Lehmann's bounds on three ¹A₁ levels of He₄H⁷⁺ (centred tetrahedron, R = 1.25 bohr)

Two electrons move in the continuum around fixed nuclei: He(1), He(2), He(3) and He(4) form a regular tetrahedron, at a distance R from H at its centre, where R = 1.25. In atomic units Ĥ = h₁ + h₂ + 1/r₁₂, with h = −∇²/2 − 1/r_H − 2/r_He(1) − 2/r_He(2) − 2/r_He(3) − 2/r_He(4). Energies omit the nuclear repulsion, 4·2/1.25 + 6·4/2.0412 ≈ 18.158. The point group is Td, with H at (0, 0, 0) and He(1) at (0.72, 0.72, 0.72) and the others placed by symmetry. In the sector ¹A₁ (totally symmetric), the levels are E₀ ≤ E₁ ≤ …, with each multiplet counted once. Enclose the lowest few together.

Energy bounds are rounded outwards (lower ones and ρ down, upper ones up), and certified gaps are rounded up. Heights above E₀ and their percentages come from the printed bounds.

The states of h below −2.68 are counted by the eigenvalues above 1 of its Birman–Schwinger kernel. Expanding that in 1425 Sturmians, with a bound on the rest, shows that eigenvalue number 15 is at most 0.949, so there are only 14: 3×a₁ + 3×t₂ + e. Gaussian orbitals |i⟩ approximate those, and t₂ + a₁ more, marked °, allow for correlation. Bounds on their residuals prove h ≥ Σ eᵢ|i⟩⟨i| − 2.68(1 − P), where P projects on all 18. These are the main ones used below, with their radius about the centre of charge, their mean inverse distance from each kind of centre (which shows where they sit) and their e:

orbital | √⟨r²⟩ | ⟨1/r_H⟩ | ⟨1/r_He(1)⟩ | e
1a₁ | 1.04 | 1.39 | 0.85 | −6.735
1t₂ | 1.36 | 0.85 | 0.93 | −5.583
2a₁ | 1.50 | 1.31 | 0.78 | −4.192
2t₂ | 1.62 | 0.74 | 0.67 | −3.751
3a₁ | 2.2 | 0.55 | 0.61 | −2.941
3t₂ | 2.4 | 0.56 | 0.49 | −2.820
4a₁° | 2.0 | 1.03 | 0.79 | −1.940

Without repulsion a configuration has its bare energy, the sum of its e. A state with an electron outside P is only known to lie above −6.735 − 2.68 = −9.415, a ceiling on every bound from these orbitals. Bazley's projection restores part of the repulsion: by Cauchy–Schwarz, 1/r₁₂ is at least the operator that is (Q r₁₂ Q)⁻¹ on a set Q of configurations and 0 elsewhere, so that replacement lowers every level.

Alone in Q, a configuration is lifted by 1/⟨r₁₂⟩, which is less than its true ⟨1/r₁₂⟩, while the others stay at their bare energies. The lowest few are:

sector | configuration | bare | ⟨r₁₂⟩ | bare + 1/⟨r₁₂⟩ | ⟨1/r₁₂⟩
¹A₁ | (1a₁)² | −6.735 − 6.735 = −13.470 | 1.351 | −12.73 | 0.954
¹A₁ | (1t₂)² | −5.583 − 5.583 = −11.166 | 1.349 | −10.42 | 1.15
¹A₁ | 1a₁ 2a₁ | −6.735 − 4.192 = −10.927 | 1.596 | −10.30 | 0.965
¹A₁ | 1a₁ 3a₁ | −6.735 − 2.941 = −9.676 | 2.238 | −9.23 | 0.559
¹A₁ | 1t₂ 2t₂ | −5.583 − 3.751 = −9.334 | 1.925 | −8.81 | 0.742
¹A₁ | 1a₁ 4a₁° | −6.735 − 1.940 = −8.675 | 2.027 | −8.18 | 0.714
¹A₁ | 1t₂ 3t₂ | −5.583 − 2.820 = −8.403 | 2.275 | −7.96 | 0.666

That projection supplies a ρ ≤ Eₙ. Take the lowest n Ritz functions ψ of K correlated Gaussians, with upper bounds λ and residuals r = (Ĥ − λ)ψ. If their matrix of (Ĥ − x)(Ĥ − ρ) has k negative eigenvalues, then at least k levels lie between x and ρ, so Eₙ₋ₖ > x. That is Lehmann's bound. Even with half its kinetic energy, h is certified to stay above −9.4. So with T the electrons' kinetic energy and any s > 0, Ĥ + c ≥ (T + s)/2 for c = 18.8 + s/2. Dividing the product by Ĥ + c gives a weighted bound, in which (ρ + c)μ takes the place of ‖r‖² when x is near λ, for a certified μ ≥ 2⟨r|(T + s)⁻¹|r⟩. For comparison, "one by one" estimates the gap from applying that to single functions from the top down, each taking as its ρ the better of the result for the level above and Bazley's bound on it.

¹A₁ has 4·5/2 (a₁⊗a₁) + 4·5/2 (t₂⊗t₂) + 1·2/2 (e⊗e) = 21 configurations. With Q made from the lowest orbitals:

orbitals | size of Q | E₀ ≥ | E₁ ≥ | E₂ ≥ | E₃ ≥
1 | 1 | −12.730 | −11.166 | −10.927 | −9.676
4 | 2 | −12.691 | −10.927 | −10.345 | −9.676
5 | 4 | −12.656 | −10.390 | −10.111 | −9.676
8 | 6 | −12.650 | −10.373 | −10.093 | −9.676
14 | 13 | −12.643 | −10.347 | −10.078 | ceiling
17 | 17 | −12.638 | −10.335 | −10.063 | ceiling
18 | 21 | −12.636 | −10.325 | −10.030 | ceiling

Take n = 3, ρ = −9.415, s = 5 and c = 21.3. In brackets is each Ritz value's gap to its weighted lower bound, with both rounded outwards:

K | λ₀ | λ₁ | λ₂ | seconds
3 | −12.308 (5.859) | −9.852 (6.098) | −9.577 (3.975) | 0.4
6 | −12.514 (1.572) | −10.113 (2.880) | −9.776 (2.861) | 0.9
12 | −12.574 (0.159) | −10.186 (1.462) | −9.876 (1.247) | 2.5
24 | −12.589 (0.053) | −10.215 (0.225) | −9.917 (0.407) | 7.9
48 | −12.5951 (0.0070) | −10.221 (0.044) | −9.925 (0.068) | 27
96 | −12.59584 (0.00070) | −10.2229 (0.0044) | −9.9264 (0.0082) | 110

At K = 96, the certified gaps compare with the estimates from the matrix's diagonal alone:

level | ‖r‖²/(ρ − λ) | unweighted gap | μ(ρ + c)/(ρ − λ) | weighted gap | one by one
E₀ | 0.438/3.18084 ≈ 0.14 | 0.15 | 0.000185·11.885/3.18084 ≈ 0.00069 | 0.00070 | 0.00087
E₁ | 0.581/0.8079 ≈ 0.72 | 0.78 | 0.000292·11.885/0.8079 ≈ 0.0043 | 0.0044 | 0.012
E₂ | 0.487/0.5114 ≈ 0.95 | 0.90 | 0.000349·11.885/0.5114 ≈ 0.0081 | 0.0082 | 0.0081

level | leading configurations (uncertified) | best enclosure | height above E₀
E₀ | (1a₁)² 97% | [−12.59654, −12.59584] | —
E₁ | (1t₂)² 59%, 1a₁ 2a₁ 35% | [−10.2273, −10.2229] | [2.36854, 2.37364] (±0.11%)
E₂ | 1a₁ 2a₁ 60%, (1t₂)² 34% | [−9.9346, −9.9264] | [2.66124, 2.67014] (±0.17%)